A pentomino in the magnetic field B = 4

■ · ■
■ ■ ■

These unit squares have the origin at the picture's lower left corner. Bound the lowest eigenvalue λ₁ of the continuum (−i∇ − A)², with curl A = B and hard walls.

Bounds, including that on |A|, are rounded outwards (lower ones down, upper ones up). Percentages come from the printed bounds.

The flux is 4×5/2π = 3.18 quanta. Take A = B(−0.6y + 0.6, 0.4x − 0.6).

hull corner | A/B | squared
(0, 0) | (0.6, −0.6) | 0.72
(3, 0) | (0.6, 0.6) | 0.72
(3, 2) | (−0.6, 0.6) | 0.72
(0, 2) | (−0.6, −0.6) | 0.72

So |A| ≤ 0.849B, and by the triangle inequality no √λₙ moves faster than 0.849 per unit of B. If the bound so carried for level n exceeds Ritz value n − 1, Lehmann–Goerisch restores tight lower bounds below n. Each step thus spends at least one level. At B = 0, where Lehmann–Goerisch starts the chain from Liu's bound on a higher level, 9.0420 ≤ λ₁ ≤ 9.0429. Each row carries one bound to the next field, checks it against the Ritz value below it, and encloses λ₁ there.

at the old B | new B | carried bound | Ritz | λ₁
λ₂₀ ≥ 68.54 | 0.22 | (√68.54 − 0.18678)² ≥ 65.48 | λ₁₉ ≤ 63.72 | 9.043 to 9.045
λ₁₈ ≥ 62.84 | 0.58 | (√62.84 − 0.30564)² ≥ 58.08 | λ₁₇ ≤ 56.95 | 9.053 to 9.055
λ₁₇ ≥ 56.47 | 0.72 | (√56.47 − 0.11886)² ≥ 54.69 | λ₁₆ ≤ 53.95 | 9.059 to 9.062
λ₁₆ ≥ 53.40 | 1 | (√53.40 − 0.23772)² ≥ 49.98 | λ₁₅ ≤ 49.51 | 9.076 to 9.079
λ₁₄ ≥ 48.95 | 1.2 | (√48.95 − 0.1698)² ≥ 46.60 | λ₁₃ ≤ 46.31 | 9.092 to 9.094
λ₁₂ ≥ 45.68 | 1.5 | (√45.68 − 0.2547)² ≥ 42.30 | λ₁₁ ≤ 41.94 | 9.120 to 9.123
λ₁₀ ≥ 41.00 | 2.04 | (√41.00 − 0.45846)² ≥ 35.33 | λ₉ ≤ 34.85 | 9.187 to 9.190
λ₉ ≥ 34.63 | 2.32 | (√34.63 − 0.23772)² ≥ 31.88 | λ₈ ≤ 31.51 | 9.230 to 9.232
λ₈ ≥ 31.32 | 2.4 | (√31.32 − 0.06792)² ≥ 30.56 | λ₇ ≤ 30.39 | 9.243 to 9.246
λ₇ ≥ 30.16 | 2.94 | (√30.16 − 0.45846)² ≥ 25.33 | λ₆ ≤ 25.17 | 9.344 to 9.346
λ₆ ≥ 25.05 | 3.58 | (√25.05 − 0.54336)² ≥ 19.90 | λ₅ ≤ 19.71 | 9.489 to 9.492
λ₅ ≥ 19.67 | 3.92 | (√19.67 − 0.28866)² ≥ 17.19 | λ₄ ≤ 17.01 | 9.577 to 9.580
λ₄ ≥ 16.97 | 4 | (√16.97 − 0.06792)² ≥ 16.41 | λ₃ ≤ 14.39 | 9.5991 to 9.6014

After 13 steps with 1021 quintic functions (4.8 s), 9.5991 ≤ λ₁ ≤ 9.6014, a width of 0.41% of the magnetic shift, which is about 9.6014 − 9.0420 = 0.5594. Also 10.62 ≤ λ₂ ≤ 10.64 and 14.38 ≤ λ₃ ≤ 14.39. The Landau bound λ₁ ≥ B reaches 42% of λ₁, and the diamagnetic bound, which is the field-free 9.0420, reaches 94%. Uncertified, the field-free state has the position covariance C ≈ [0.586, 0; 0, 0.0931], so its shift B² det C/tr C ≈ 1.29 in the best linear gauge is 2.31 times the true one.